Inner projections for two particles on a sphere, with van der Waals repulsion

Two spin-½ fermions on the surface of a sphere in ℝ³ have H = −½(∇₁² + ∇₂²) + V, with V = 50/r⁶ along the chord r, for unit radius. E is the second level of symmetry ³Dᵉ, whose states are functions of r times x₁y₁ − x₂y₂.

Bounds are rounded outwards (lower ones down, upper ones up). Gaps come from the printed numbers.

Write the state as f(r) times the free state with orbital momenta 0 and 2. On f, H = 3 + K + V, and means ⟨…⟩ have the weight r³(4 − r²) on [0, 2]. Here Krᵏ = ¼k(k + 6) rᵏ − k(k + 2) rᵏ⁻², so Kr = −3/r + (7/4)r, Kr² = −8 + 4r², Kr³ = −15r + (27/4)r³ and Kr⁴ = −24r² + 10r⁴. Its levels are 0, 4, 10, 18, 28, … ⟨Krᵏ⟩ = 0 and ⟨r⟩ = 48/35 give ⟨r⁻¹⟩ = 4/5, ⟨r²⟩ = 2, ⟨r³⟩ = 64/21, ⟨r⁴⟩ = 24/5, ⟨r⁵⟩ = 256/33, ⟨r⁶⟩ = 64/5, ⟨r⁷⟩ = 3072/143, ⟨r⁸⟩ = 256/7, ⟨r⁹⟩ = 4096/65, ⟨r¹⁰⟩ = 768/7, ⟨r¹¹⟩ = 16384/85, ⟨r¹²⟩ = 1024/3, ⟨r¹³⟩ = 196608/323 and ⟨r¹⁴⟩ = 16384/15.

Schwarz's inequality gives V ≥ |g⟩⟨g|/⟨g²/V⟩ for any g. Choosing g = (K − ε)f makes this weaker repulsion solvable: it lifts as many of K's levels above ε as the quadratic form G = ⟨fg⟩ + ⟨g²/V⟩ has negative directions. Try f = 1 − (1/2)r², with Kf = 4 − 2r² and 1/V = r⁶/50:
⟨f²⟩ = ⟨1 − r² + (1/4)r⁴⟩ = 1 − 2 + 6/5 = 1/5
⟨r⁶f²⟩ = ⟨r⁶ − r⁸ + (1/4)r¹⁰⟩ = 64/5 − 256/7 + 192/7 = 128/35.
So G = (64/875)(ε − 4)² − (1/5)(ε − 4), negative from 4.000 to 6.734. Hence E − 3 ≥ 6.734.

At ε = 13.27, two of three levels must be lifted:
f = 1 − 0.26001r − 0.73868r² + 0.22943r³ + 0.049542r⁴
g ≈ 0.78003/r − 7.36056 − 0.446135r + 5.65856r² − 1.49588r³ − 0.162002r⁴ (used unrounded)
⟨fg⟩ ≈ −0.3769
⟨g²/V⟩ ≈ 0.1142;
f = 1 − 6.6757r + 14.39r² − 12.182r³ + 3.4033r⁴
g = 20.0271/r − 128.39 + 259.634064r − 215.0745r² + 79.42664r³ − 11.128791r⁴
⟨fg⟩ ≈ −0.759716
⟨g²/V⟩ ≈ 0.759437.
G ≈ [[−0.2627, −0.000219], [−0.000219, −0.000279]] is negative definite, so E − 3 ≥ 13.27. Bazley's projection on 2, 3, 4, 8 and 16 of K's eigenfunctions gives 10.000, 12.028, 13.264, 13.34447 and 13.3451287.

Building f from the first n of 1, r, r², …, with Rayleigh–Ritz in r², r³, r⁴, …, encloses E − 3. Gaps are relative to V's shift of this level, about 9.35.
n | lower | upper | gap | time
3 | 9.99 | 19.58 | 103% | 20 ms
4 | 11.94 | 13.68 | 19% | 20 ms
6 | 13.318 | 13.363 | 0.48% | 30 ms
8 | 13.3426 | 13.3466 | 0.043% | 30 ms
12 | 13.345109 | 13.345179 | 0.00075% | 60 ms
16 | 13.3451290 | 13.3451321 | 3.3×10⁻⁵% | 0.11 s
24 | 13.3451304528 | 13.3451304568 | 4.3×10⁻⁸% | 0.25 s
So 16.3451304528 ≤ E ≤ 16.3451304568.